Casimir inequalities for a spin-1 Heisenberg strip with three sites, one hexagon and one octagon per cell

Each cell n ∈ ℤ has spins aₙ, bₙ and cₙ of length 1 (ħ = 1), and

H = Σₙ [2 (aₙ·bₙ + cₙ·aₙ₊₂ + bₙ·cₙ₊₁) − aₙ·aₙ₊₁].

Bound the ground-state energy per cell, e, in exact rationals by adding angular momenta.

Bounds and percentage ranges are rounded outwards (lower ends down, upper ends up), but a fraction's decimal after ≈ is rounded to the nearest. The gap and percentages come from the printed bounds.

Averaged over n, let x = ⟨aₙ·bₙ + cₙ·aₙ₊₂⟩/2, y = ⟨aₙ·aₙ₊₁⟩ and z = ⟨bₙ·cₙ₊₁⟩, so that e = 4x − y + 2z. A block here is two groups of spins, with one coupling inside each and one between them. The pairs in a group of total length A add up to [A(A + 1) − Σs(s + 1)]/2, and groups of lengths A ≥ B have a scalar product in [−B(A + 1), AB]. A block's lowest level, averaged over its images under the lattice's symmetries, is a linear inequality on the means, and a linear program combines these.

Single bonds give x ≥ −2, y ≤ 1 and z ≥ −2, so e ≥ −8 − 1 − 4 = −13.

Blocks of three spins:
- a₃·(c₁ + b₃) ≥ −1×(2 + 1), so x ≥ −3/2 (the last optimum had −2).
- b₁·(a₁ + c₂) ≥ −1×(2 + 1), so x + z ≥ −3 (was −4).
Then e = 2x + 2(x + z) − y ≥ −3 − 6 − 1 = −10. An optimal point is x = −3/2, y = 1, z = −3/2. Such blocks of four, five or six gain nothing in x, y and z alone.

Bring in the uncoupled p = ⟨aₙ·cₙ + bₙ·aₙ₊₂⟩/2, q = ⟨aₙ·cₙ₊₁ + bₙ·aₙ₊₃⟩/2 and r = ⟨aₙ·aₙ₊₂⟩, which must cancel in the end:
- With a₁ + c₂ of length 0, 1 or 2, 2 b₁·(a₁ + c₂) + a₁·c₂ is at least 0 − 2 = −2, −4 − 1 = −5 or −6 + 1 = −5, so 2x + 2z + q ≥ −5.
- With a₁ + b₁ of length 0, 1 or 2, −a₃·(a₁ + b₁) + a₁·b₁ is at least 0 − 2 = −2, −1 − 1 = −2 or −2 + 1 = −1, so x − p − r ≥ −2.
- With a₂ + c₂ of length 0, 1 or 2, −2 a₁·(a₂ + c₂) + a₂·c₂ is at least 0 − 2 = −2, −2 − 1 = −3 or −4 + 1 = −3, so −2y + p − 2q ≥ −3.
- With a₁ + a₃ of length 0, 1 or 2, −2 a₂·(a₁ + a₃) + a₁·a₃ is at least 0 − 2 = −2, −2 − 1 = −3 or −4 + 1 = −3, so −4y + r ≥ −3.
Then e = (11/6)x + (4/3)(x + z) + (1/3)(2x + 2z + q) + (1/6)(x − p − r) + (1/6)(−2y + p − 2q) + (1/6)(−4y + r) ≥ −11/4 − 4 − 5/3 − 1/3 − 1/2 − 1/2 = −39/4 = −9.75. An optimal point is x = −3/2, y = 3/4, z = −3/2, p = 1/2, q = 1, r = 0.

All two-group blocks of up to six among nine consecutive spins (ordered a₁, b₁, c₁, a₂, …), with 17 unknowns, give e ≥ −689/71 ≈ −9.7042 from 8 inequalities, a separate certificate that is not printed. The uncoupled p, q and r were picked with hindsight, by trying subsets of the means in this program's certificate.

From above, take products of blocks in which two groups at full length are coupled to their least total spin. The projection theorem gives the moments, and a bond between blocks has their product. Periods of 1, 2 and 3 cells were searched.
- Single spins, repeated every two cells: point a₁, b₂, c₂ up and b₁, c₁, a₂ down. Then x = −1, y = −1 and z = −1, so e ≤ −5.
- Pairs, repeated every two cells: couple b₁ with c₂ to a singlet, so that ⟨b₁·c₂⟩ = −2; likewise c₁ with a₃; likewise a₂ with b₂. Then x = (2×0 − 2×2)/4 = −1, y = 0 and z = (−2 + 0)/2 = −1, so e ≤ −6.
- Up to five spins, repeated every two cells: couple c₁ + b₃ (spin 2) with a₃ to total spin 1, pointing up, so that, for example, ⟨c₁·a₃⟩ = −3/2, ⟨cᶻ₁⟩ = 3/4 and ⟨aᶻ₃⟩ = −1/2; likewise c₂ + b₄ with a₄, pointing down. Then x = −3/2, y = −1/4 and z = −9/16, so e ≤ −55/8 = −6.875.

Numerically, locally translation-invariant density matrices on 7 spins certify e ≥ −9.567 (0.4 s for the best cluster tried), and a matrix-product state of bond dimension 32 certifies e ≤ −8.475 (2 s). The gap between the rational bounds −689/71 (from all two-group blocks) and −55/8 is 2.83, about 33% of |e| ≈ 8.475. By the numerical bounds, the rational lower bound's own error is 4 to 44% of that gap.

The matrix-product state has x = −1.338, y = 0.410, z = −1.356, p = 0.246, q = 0.694 and r = −0.178 (uncertified). Its excess over −39/4, which includes its own error, is the sum of each inequality's slack times its multiplier:

inequality | slack | multiplier | product
x ≥ −3/2 | 0.162 | 11/6 | 0.297
x + z ≥ −3 | 0.306 | 4/3 | 0.408
2x + 2z + q ≥ −5 | 0.306 | 1/3 | 0.102
x − p − r ≥ −2 | 0.594 | 1/6 | 0.099
−2y + p − 2q ≥ −3 | 1.038 | 1/6 | 0.173
−4y + r ≥ −3 | 1.182 | 1/6 | 0.197

These products, from the rounded means, add up to 1.276.